A one-dimensional cluster A₂B₂ with contact forces

The real line holds two bosons A of mass 4 and two bosons B of mass 1. H = Σpᵢ²/2mᵢ + Σgᵢⱼδ(xᵢ − xⱼ) over six pairs (ħ = 1), where g(AA) = −1, g(AB) = −2 and g(BB) = −4. Is A₂B₂ stable, and where is the bottom E of its spectrum?

Decimal bounds, including those on the margin of stability, are rounded outwards (lower ones down, upper ones up). Percentages come from the printed bounds.

A pair of reduced mass μ has the cusp exp(−κ|x|), with κ = −μg: κ(AA) = 1 × 2 = 2, κ(AB) = 2 × 4/5 = 8/5 and κ(BB) = 4 × 1/2 = 2. So A₂ is bound at −½ × 2 × 1 = −1, AB is bound at −½ × 8/5 × 2 = −8/5 and B₂ is bound at −½ × 2 × 4 = −4.

Hall–Post: the internal kinetic energy is the sum of the pairs' relative ones with weights (mᵢ + mⱼ)/10, and each weight divides that pair's energy. That gives E ≥ −1/(4/5) − 4 × (8/5)/(1/2) − 4/(1/5) = −681/20 = −34.0500.

Barta: E is at least the least Hψ/ψ of any positive ψ. The product ψ of the six cusps cancels every δ, and decays in each gap at the rate a = Σκ of the pairs spanning it. With vᵢ = −∂ᵢ ln ψ/mᵢ, the four orderings up to reflection have
ordering | a | v | Hψ/ψ = −Σ½mv² | probability
AABB | 26/5, 32/5, 26/5 | −13/10, −3/10, 6/5, 26/5 | −169/50 − 9/50 − 18/25 − 338/25 = −89/5 | 9/25
ABAB | 26/5, 36/5, 26/5 | −13/10, −2, 1/2, 26/5 | −169/50 − 2 − 1/2 − 338/25 = −97/5 | 8/25
ABBA | 26/5, 36/5, 26/5 | −13/10, −2, 2, 13/10 | −169/50 − 2 − 2 − 169/50 = −269/25 | 4/25
BAAB | 26/5, 36/5, 26/5 | −26/5, −1/2, 1/2, 26/5 | −338/25 − 1/2 − 1/2 − 338/25 = −701/25 | 4/25
The least value, in BAAB, proves E ≥ −701/25 = −28.0400. The probabilities go as 1/Πa, halved for ABBA and BAAB with no separate mirror image, and averaging gives E ≤ −2353/125 = −18.8240.

The v need not be a gradient. Squaring ∂ᵢ + mᵢvᵢ proves E ≥ −max Σ½mv² whenever the separation speeds of two neighbours, before and after their exchange, add up to at least −2g: 2 for AA, 4 for AB and 8 for BB. The optimum rounds to this, with v reversed and negated in mirror images.
ordering | v | Σ½mv²
AABB | −1.35, −0.35, 1.4, 5.4 | 19.45
ABAB | −1.65, −1.45, 0.8, 4.83 | 19.4407
ABBA | −1.97, −2, 2, 1.97 | 19.5236
BAAB | −4.3, −0.5, 0.5, 4.3 | 19.49
In AABB, for instance, AA has 2 × 1 = 2, AB has 1.75 + 2.25 = 4 with ABAB and BB has 2 × 4 = 8. Hence E ≥ −19.5236.

For an upper bound, let the rate in a gap depend freely on the two groups that it separates: a = 6 for A–AB₂, 4.9 for B–A₂B, 6.5 for A₂–B₂ and 7.7 for AB–AB.
ordering | probability | v | Σ½mv² | contacts Σga
AABB | 0.3696 | −1.5, −0.125, 1.6, 4.9 | 17.82 | −6 − 13 − 19.6 = −38.6
ABAB | 0.3120 | −1.5, −1.7, 0.7, 4.9 | 18.93 | −12 − 15.4 − 9.8 = −37.2
ABBA | 0.1274 | −1.5, −1.7, 1.7, 1.5 | 11.89 | −12 − 30.8 − 12 = −54.8
BAAB | 0.1910 | −4.9, −0.7, 0.7, 4.9 | 25.97 | −9.8 − 7.7 − 9.8 = −27.3
The unrounded entries give E ≤ −19.1023, and sums of 3, 8 and 24 such functions, with identical particles told apart and then symmetrized, give −19.1410, −19.2282 and −19.2436 (1.4 s).

Against E ≤ −19.2436, relative gaps are 77% for Hall–Post, 46% for Barta and 1.1% for the unrounded v, whose bound is −19.4635 (10 ms). Uncertified, the optimum's multipliers (and the trial state) give probability 0.363 (0.362) to AABB, 0.307 (0.312) to ABAB and 0.236 (0.209) to BAAB, the trial state's three likeliest orderings, while ⟨δ⟩ is 3.44 (3.60) for AA, 2.99 (2.94) for AB and 2.89 (2.84) for BB.

The same bound on the fragments gives thresholds of at least −9.6080 for A + AB₂, at least −5.8214 for B + A₂B, −5 for A₂ + B₂ and −16/5 for AB + AB. So A₂B₂ is stable, by at least 9.6356, or about 50% of |E|.